10 + 5 unequal charges on the sphere S³ with the Gaussian core exp(−3r²)

15 classical particles lie on the unit sphere in ℝ⁴: 10 of kind A with charge q = 1 and 5 of kind B with charge q = 10. A pair at chord distance r has the energy qq′ times exp(−3r²). Enclose the lowest total energy E₀.

Bounds are rounded outwards (lower ones down, upper ones up). Unless stated otherwise, gaps come from the printed bounds.

With t = x·y = 1 − r²/2, two unit charges have f(t) = exp(6t − 6). The zonal polynomials of S³ are P₁ = t, P₂ = (4t² − 1)/3, P₃ = 2t³ − t, P₄ = (16t⁴ − 12t² + 1)/5, … By the addition theorem, Σ_ij z_i z_j P_k(t_ij) ≥ 0 for any weights z.

First take z = q. Then any h = Σ c_k P_k ≤ f with c₁, c₂, … ≥ 0 gives E₀ ≥ [3600c₀ − 510h(1)]/2, as Σq = 60 and Σq² = 510. That is the Delsarte–Yudin problem for M = 120/17 ≈ 7.059 equal particles. If their low multipoles vanished, a particle's partners would have Σ t^j = M⟨t^j⟩ − 1, with the uniform average ⟨t^j⟩, that is −1, 0.7647, −1, … The best h of degree m touches f at the nodes t of their Gauss or Radau rule, with weights w, and proves 255 Σ w f. The table uses the unrounded t and w.
m | t (w) | f(t) | lower bound
1 | −0.165 (6.06) | 0.0009208 | 1.42
2 | −1 (0.75), −0.047 (5.31) | 6.144×10⁻⁶, 0.001875 | 2.53

A single h touches f at the same t for all pairs, whatever their charges. Instead give pairs of the kinds a and b their own h_ab = c_ab + Σ G_k[a, b] P_k ≤ f. If the matrices G_k are positive semidefinite, each multipole term T_k = ½ Σ_ij q_i q_j G_k[a_i, a_j] P_k(t_ij) is nonnegative, and E is a constant plus Σ_pairs qq′(f − h_ab) + Σ T_k. A certificate of degree 4, checked in interval arithmetic, is
h_AA = 0.034786 + 0.11506 P₁ + 0.1537 P₂ + 0.13073 P₃ + 0.05731 P₄
h_AB = 0.015125 + 0.0409 P₁ + 0.04141 P₂ + 0.01886 P₃ − 0.00011 P₄
h_BB = 0.006102 + 0.01454 P₁ + 0.01116 P₂ + 0.00273 P₃ + 0.00001 P₄
The G_k pass an exact positivity test, with determinants 1.6×10⁻⁷, 5.0×10⁻⁷, 1.2×10⁻⁶, 5.6×10⁻⁷. The constant is qq′c_ab for each pair, less ½q² Σ_k G_k[a, a] for each particle:
E₀ ≥ 45 × 0.034786 + 500 × 0.015125 + 1000 × 0.006102 − 5 × 0.4568 − 250 × 0.02844 = 5.83587.

Semidefinite programs give the best certificates. The middle columns are the dual optimum's nearest shell with at least 0.05 partners, as t (partners), and are uncertified.
degree | A around A | A around B | B around B | lower bound | seconds
1 | 0.065 (9) | −0.072 (10) | −0.209 (4) | 1.67 | 0.07
2 | 0.326 (8.39) | 0.109 (7.59) | −0.104 (3.79) | 3.81 | 0.09
4 | 0.567 (4.65) | 0.195 (6.61) | −0.069 (3.55) | 5.845 | 0.1
5 | 0.572 (4.46) | 0.218 (5.98) | −0.045 (3.48) | 6.130 | 0.1
9 | 0.572 (4.46) | 0.218 (5.98) | −0.045 (3.48) | 6.130 | 0.2
16 | 0.572 (4.46) | 0.218 (5.98) | −0.045 (3.48) | 6.130 | 0.6

The best of 800 numerical descents has its nearest pairs in these ranges (up to four in a row).
pairs | t (partners) | energy of all such pairs
A around A | 0.73 (0.2), 0.65 to 0.57 (2.4), 0.42 (0.8), 0.25 (0.8) | 1.6614
A around B | 0.27 to 0.16 (6.4), −0.23 (0.8), −0.57 to −0.58 (1.6), −0.67 (0.8) | 3.1968
B around B | −0.02 to −0.08 (3.2), −0.86 (0.8) | 1.5182
So 6.130 ≤ E₀ ≤ 6.377. Relative to the upper bound, the gap is 60% with a single h of degree 2, and with matrices 74% at degree 1, 40% at 2, 8.3% at 4, 3.9% at 5, 3.9% at 9 and 3.9% at 16.

From unrounded values, the last gap comes from f − h on AB pairs (34%), f − h on AA pairs (23%), T₅ (20%), T₄ (11%) and other terms, each no larger (12% in all). In the degree-16 certificate, the top eigenvectors of G₁, G₂, …, times the charges, weight a B 3.41, 2.6, 1.29, −0.15, −1.12 times as much as an A, against the charge ratio 10.